Anisotropic intensity-dependent Rabi model with a Stark term: fourth level of a sector

A doublet (σz = ±1, σ₊ = σ₋† = |↑⟩⟨↓|) couples to an untruncated oscillator a. In units of a's quantum,
H = a†a + 0.25σz − 0.25σz a†a + 0.25(a√(a†a)σ₊ + √(a†a)a†σ₋) + 0.1(√(a†a)a†σ₊ + a√(a†a)σ₋).
Enclose the fourth-lowest eigenvalue E among the states that H connects to |0,↓⟩ (no quanta).

Bounds are rounded outwards (lower ones down, upper ones up). Gaps come from the printed numbers.

a√(a†a)σ₊ annihilates |0,↓⟩, and √(a†a)a†σ₊ and √(a†a)a†σ₋ alternately generate |0,↓⟩, |1,↑⟩, |2,↓⟩, |3,↑⟩, |4,↓⟩, …. In this chain d(n) = ⟨n|H|n⟩ and β(n) = ⟨n−1|H|n⟩², counting sites from 0.
|2j,↓⟩: d(2j) = 2j − 0.25 + 0.25(2j) = 2.5j − 0.25, β(2j) = 0.0625(2j)².
|2j+1,↑⟩: d(2j+1) = (2j+1) + 0.25 − 0.25(2j+1) = 1.5j + 1, β(2j+1) = 0.01(2j+1)².
Thus d = −0.25, 1, 2.25, 2.5, 4.75, 4, 7.25, 5.5, … and β = 0, 0.01, 0.25, 0.09, 1, 0.25, 2.25, 0.49, ….

For any weight q > 0, a link can lower the energy by at most qψ(n)² + (β/q)ψ(n−1)², by a completed square. So H ≥ diag R, with R(n) = d(n) − q(n) − β(n+1)/q(n+1) and q(0) = 0. For the tail, q(2j) = 0.625(2j) and q(2j+1) = 0.16(2j+1) give
R(2j) = 2.5j − 0.25 − 0.625(2j) − 0.0625(2j+1) = 1.125j − 0.3125,
R(2j+1) = 1.5j + 1 − 0.16(2j+1) − 0.1(2j+2) = 0.98j + 0.64.
Beyond site 7, R(n) ≥ R(8) = 4.1875 ≥ x = 2.563, so there the pivots of H − x, eliminated inwards by p(n) = d(n) − x − β(n+1)/p(n+1), are at least q(n). From q(8) = 5, rounding down:
p(7): 2.937 − 4/5 → 2.137
p(6): 4.687 − 0.49/2.137 → 4.457
p(5): 1.437 − 2.25/4.457 → 0.932
p(4): 2.187 − 0.25/0.932 → 1.918
p(3): −0.063 − 1/1.918 → −0.585
p(2): −0.313 + 0.09/0.585 → −0.16
p(1): −1.563 + 0.25/0.16 → −0.001
p(0): −2.813 + 0.01/0.001 → 7.187
With three negative pivots, Sylvester's law of inertia allows at most three levels below x, so E ≥ 2.563.

Cutting the chain after site 7 can only raise each level (Ritz). At x = 2.565, rounding up:
p(7): 2.935 → 2.935
p(6): 4.685 − 0.49/2.935 → 4.519
p(5): 1.435 − 2.25/4.519 → 0.938
p(4): 2.185 − 0.25/0.938 → 1.919
p(3): −0.065 − 1/1.919 → −0.586
p(2): −0.315 + 0.09/0.586 → −0.161
p(1): −1.565 + 0.25/0.161 → −0.012
p(0): −2.815 + 0.01/0.012 → −1.981
Four are negative, so E < 2.565.

Likewise, with more digits and enough sites to converge, for levels 1 to 5:
level | uncoupled | lower | upper
1 | −0.25 | −0.2587 | −0.2586
2 | 1 | 0.8255 | 0.8256
3 | 2.25 | 1.9581 | 1.9582
4 | 2.5 | 2.5639 | 2.5640
5 | 4 | 3.2952 | 3.2953
Levels 3 and 4 stay at least 0.605 apart.

Levels 3 to 5 have the mean spacing D ≈ 0.669. Each row is a separate certificate, whose pivots keep more digits than the worked ones.
last site kept | lower (pivots) | upper (chain cut there) | gap/D | time
3 | 1.93 (tail) | 2.76 | 1.2 | 3 ms
4 | 2.561 | 2.577 | 0.024 | 3 ms
5 | 2.5624 | 2.5686 | 0.0093 | 3 ms
7 | 2.563947 | 2.564045 | 1.5e-4 | 3 ms
8 | 2.5639776 | 2.5639843 | 1.0e-5 | 3 ms
10 | 2.563981898 | 2.563981931 | 4.9e-8 | 4 ms
(tail): set by the least R further out.

The uncertified eigenvector's largest weights are 68.5% on |2,↓⟩, 18.0% on |3,↑⟩ and 7.0% on |1,↑⟩, with ⟨a†a⟩ ≈ 2.26 and ⟨σz⟩ ≈ −0.471.